Lowest energy at 6 flux quanta per cell in a square lattice with plane group p4gm

A spinless charge in the infinite plane has H = (−i∇ − A)² + V, with

V = −1.5 C₁ − 0.3 C₂
C₁ = cos x cos y
C₂ = sin 3x sin 2y − sin 2x sin 3y

Lengths are in units of a/2π and energies of (2πħ/a)²/2m, for a square of side a. Reciprocal vectors G = (h, j) have integer entries, and |G|² = h² + j². The field B = curl A is uniform, and B times the cell's area is 2π × 6. Bound the bottom E₀ of the spectrum.

Bounds are rounded outwards (lower ones down, upper ones up) unless marked ≈, and the factors exp(−X/2) and √(1 − exp(−X)) below are rounded up. Percentages come from the printed numbers.

The cell's area is 4π², so B ≈ 0.9549297, and without V the Landau levels are (2n + 1)B. Term by term V ≥ −(1.5×1 + 0.3×2) = −2.1, and subdividing the cell proves V ≥ v = −1.51. Hence E₀ ≥ B + v ≥ −0.556. By the diamagnetic inequality, E₀ is also at least its value with no field, which plane waves put above −0.269. To mix the two, let K = (−i∇ − A)² ≥ B and write H = 0.6K + (0.4K + V). The bracket is at least the bottom of −0.4∇² + V, which plane waves put above −0.549. So E₀ ≥ 0.6B − 0.549 ≥ 0.023, better than either.

Let P project on the lowest Landau level. It turns a wave exp(iG·r) into exp(−X/2) times a unitary, with X = |G|²/2B. These are the waves of V and V²:

wave | G² | sum of coefficients' sizes ≤ | X | exp(−X/2) ≤
C₁ | 2 | 1 | 1.047 | 0.593
C₂ | 13 | 2 | 6.81 | 0.034
C₃ = cos 2x + cos 2y | 4 | 2 | 2.094 | 0.351
C₄ = sin 2x sin y − sin x sin 2y | 5 | 2 | 2.618 | 0.271
C₅ = cos 2x cos 2y | 8 | 1 | 4.19 | 0.124
C₆ = cos 4x + cos 4y | 16 | 2 | 8.38 | 0.016
C₇ = sin 4x sin y − sin x sin 4y | 17 | 2 | 8.90 | 0.012
C₈ = sin 4x sin 3y − sin 3x sin 4y | 25 | 2 | 13.1 | 0.002
C₉ = cos 5x cos y + cos x cos 5y | 26 | 2 | 13.6 | 0.002
C₁₀ = cos 6x + cos 6y | 36 | 2 | 18.8 | 0.001
C₁₁ = cos 5x cos 5y | 50 | 1 | 26.2 | 0.001
C₁₂ = cos 6x cos 4y + cos 4x cos 6y | 52 | 2 | 27.2 | 0.001

So ‖PVP‖ ≤ 1.5×0.593 + 0.6×0.034 = 0.9099. Each wave leaks out of the level with amplitude √(1 − exp(−X)), so the squared coupling to higher levels is at most (1.5×0.806 + 0.6×1)² ≤ 3.28. It's also at most ‖PV²P‖, and
V² = 0.6075 − 0.045 C₁ − 0.225 C₂ + 0.5625 C₃ + 0.225 C₄ + 0.5625 C₅ − 0.0225 C₆ + 0.225 C₇ + 0.225 C₈ + 0.045 C₉ − 0.0225 C₁₀ − 0.045 C₁₁ + 0.0225 C₁₂
makes that at most 0.6075 + 0.045×0.593 + 0.45×0.034 + 1.125×0.351 + 0.45×0.271 + 0.5625×0.124 + 0.045×0.016 + 0.45×0.012 + 0.45×0.002 + 0.09×0.002 + 0.045×0.001 + 0.045×0.001 + 0.045×0.001 ≤ 1.25. The two blocks of H are at least B − 0.9099 ≥ 0.0450 and 3B + v ≥ 1.3547. The 2×2 matrix with that diagonal and squared coupling 1.25 gives E₀ ≥ −0.596, which is no improvement. From above, the level's Gaussian state damps each wave by exp(−X). Centred at (0, 0)π, where C₁ ≈ 1.00 and C₂ ≈ 0, it gives E₀ ≤ 0.429.

The unitaries for (1, 0) and (0, 1) commute up to exp(±2πi × 1/6), so they reduce to 6×6 clock and shift matrices, times phases exp(iθ₁) and exp(iθ₂). Now let P keep N levels. At each θ, Ritz's method gives an upper bound. Any E < (2N + 1)B + v is a lower one if no eigenvalue falls below it on subtracting [PV²P − (PVP)²]/[(2N + 1)B + v − E] (Schur). The best state's energy is stationary in θ, so a grid of half-spacing δ misses it by at most ½Σ|V(G)|(|h| + |j|)²δ² ≈ 10.5δ², an allowance that the lower bounds include.

N | (2N + 1)B + v | E₀ ≥ | E₀ ≤ | width/(B − E₀) | allowance for θ | time
1 | 1.35 | 0.060 | 0.347 | 40% | 0.00099 | 0.6 s
2 | 3.26 | 0.210 | 0.295 | 12% | 0.00099 | 0.4 s
4 | 7.08 | 0.2392 | 0.2460 | 0.95% | 0.00011 | 0.9 s
8 | 14.72 | 0.24125 | 0.24222 | 0.14% | 0.00011 | 2.3 s
14 | 26.18 | 0.24145 | 0.24159 | 0.020% | 0.00011 | 5.6 s

So 0.24145 ≤ E₀ ≤ 0.24159, and the lattice lowers the energy by between 0.71333 and 0.71348. The lowest level's upper bound alone finds 85% of the proved 0.71333. At other fields:

flux quanta | B | E₀ | B − E₀
0 | 0 | [−0.269, −0.268] | [0.268, 0.269]
3 | 0.4775 | [−0.047, −0.045] | [0.522, 0.525]
6 | 0.9549297 | [0.24145, 0.24159] | [0.71333, 0.71348]
12 | 1.9099 | [0.960, 0.964] | [0.945, 0.950]